Six-state clock model on the kagome lattice, with J₁, J₂ and J₃′

The infinite kagome lattice consists of the integer points (x, y) with x and y not both even, with metric R² = x² + xy + y². Each site has an angle φ that is a multiple of 60°, and H = Σ 2J cos(φᵢ − φⱼ), counting each pair once, with couplings labelled by symmetry class.

class | R² | example | pairs per site
1 | 1 | (1,0) to (0,1) | 2
2 | 3 | (−1,0) to (0,1) | 2
3′ | 4 | (−1,0) to (1,0), no site at its midpoint | 1

Bound the ground-state energy per site, E₀, for (J₁, J₂, J₃′) = (2, −2, 1), (12, 3, 13) and (5, 1, −2).

With spatial averages C = ⟨2cos(φᵢ − φⱼ)⟩, the energy per site is E = 2J₁C₁ + 2J₂C₂ + J₃′C₃′. An inequality that holds in every state of a small cluster can be averaged over all the cluster's symmetry images. That makes it a linear constraint on these moments in any configuration, periodic or not. Below, a, b, c, … are the values on a cluster's sites, in order, and brackets give the classes of their pairs. Each step adds a constraint that the last optimum violates, and minimizes E again. The steps were picked from a wider search, with the final certificate known.

For (2, −2, 1), E = 4C₁ − 4C₂ + C₃′. Term by term, E ≥ −18 at the moments (C₁, C₂, C₃′) = (−2, 2, −2).
On the equilateral triangle a (1,0), b (0,1), c (1,1) [all pairs in class 1], with [ab] for 2cos(a − b), [ab] + [ac] + [bc] ≥ −3 in all 6³ states, so L₁ = 1 + C₁ ≥ 0. It was −1 at the last optimum; now linear programming gives E ≥ −14 at (−1, 2, −2).
On the right triangle a (−1,0), b (1,0), c (0,1) [bc in class 1; ac in 2; ab in 3′], [ab] − 2[ac] − [bc] ≥ −4 in all 6³ states, so L₂ = 4 − C₁ − 2C₂ + C₃′ ≥ 0. It was −1; now E ≥ −13 at (−1, 2, −1).
The certificate is E + 13 = 5L₁ + L₂ + 2(2 − C₂), in which no term is negative. From above, a search of periodic cells suggests φ = 300° where x − y ≡ 0 mod 3; φ = 180° for 1; otherwise φ = 60° (9-site √3×√3 cell). Per cell 2cos(φᵢ − φⱼ) sums to −18 over 18, 36 over 18 and −9 over 9 pairs, which matches the optimum, so E₀ = −13.
Relative to the ordering energy (a uniformly random configuration’s energy minus this one’s), 13, the gap went 38%, 7.7%, 0, and dropping one constraint reopens it to 38% (L₁) or 7.7% (L₂). For general couplings the multipliers are 2J₁ + J₃′ on L₁, J₃′ on L₂ and −2J₂ − 2J₃′ on (2 − C₂). Varying J₂ alone, the proof holds for J₂ ≤ −1.

For (12, 3, 13), E = 24C₁ + 6C₂ + 13C₃′. With L₁ and L₂, E ≥ −62 at (−1, −2, −2).
On the sites of L₂, 2[ab] + [ac] + [bc] ≥ −4 in all 6³ states, so L₃ = 4 + C₁ + C₂ + 2C₃′ ≥ 0. It was −3; now E ≥ −44 at (−1, 1, −2).
The certificate is E + 44 = 18L₁ + 6L₃ + (2 + C₃′). Take φ = 180° at (0,1); φ = 0° at (0,3); φ = 240° at (3,0), (1,3); φ = 60° at (1,0), (3,1); φ = 300° at (1,1), (3,2), (2,3); otherwise φ = 120°, with periods (4,0), (0,4) (12-site 2×2 cell). Per cell 2cos(φᵢ − φⱼ) sums to −20 over 24, 20 over 24 and −24 over 12 pairs, and the moments are (−5/6, 5/6, −2), so −44 ≤ E₀ ≤ −41. The gap, 18·(1/6) = 3, comes from L₁ = 1/6. The search did not close it.
Relative to the ordering energy, 41, the gap went 51%, 7.3%, and dropping one constraint widens it to 51% (L₁) or 51% (L₃). The simpler choice of φ = 300° where x − y ≡ 0 mod 3; φ = 180° for 1; otherwise φ = 60° (9-site √3×√3 cell) has moments (−1, 2, −1), so the certificate's nonzero terms are L₃ = 3 and 2 + C₃′ = 1, and it lies 6·3 + 1 = 19 above the lower bound.

For (5, 1, −2), E = 10C₁ + 2C₂ − 2C₃′. With L₁ to L₃, E ≥ −18 at (−1, −2, 2).
On (1,−1), (−1,0), (0,1) [all pairs in class 2], [ab] + [ac] + [bc] ≥ −3 in all 6³ states, so L₄ = 1 + C₂ ≥ 0. It was −1; now E ≥ −16 at (−1, −1, 2).
The certificate is E + 16 = 10L₁ + 2L₄ + 2(2 − C₃′). Take φ = 300° at (0,1); φ = 180° at (1,0); otherwise φ = 60°, with periods (2,0), (0,2) (3-site cell). Per cell 2cos(φᵢ − φⱼ) sums to −6 over 6, −6 over 6 and 6 over 3 pairs, which matches the optimum, so E₀ = −16.
Relative to the ordering energy, 16, the gap went 13%, 0, and dropping one constraint reopens it to 63% (L₁) or 13% (L₄). For general couplings the multipliers are 2J₁ on L₁, 2J₂ on L₄ and −J₃′ on (2 − C₃′). Varying J₃′ alone, the proof holds for J₃′ ≤ 0.

The searches whose results were kept took 0.05 s, with candidate clusters already listed.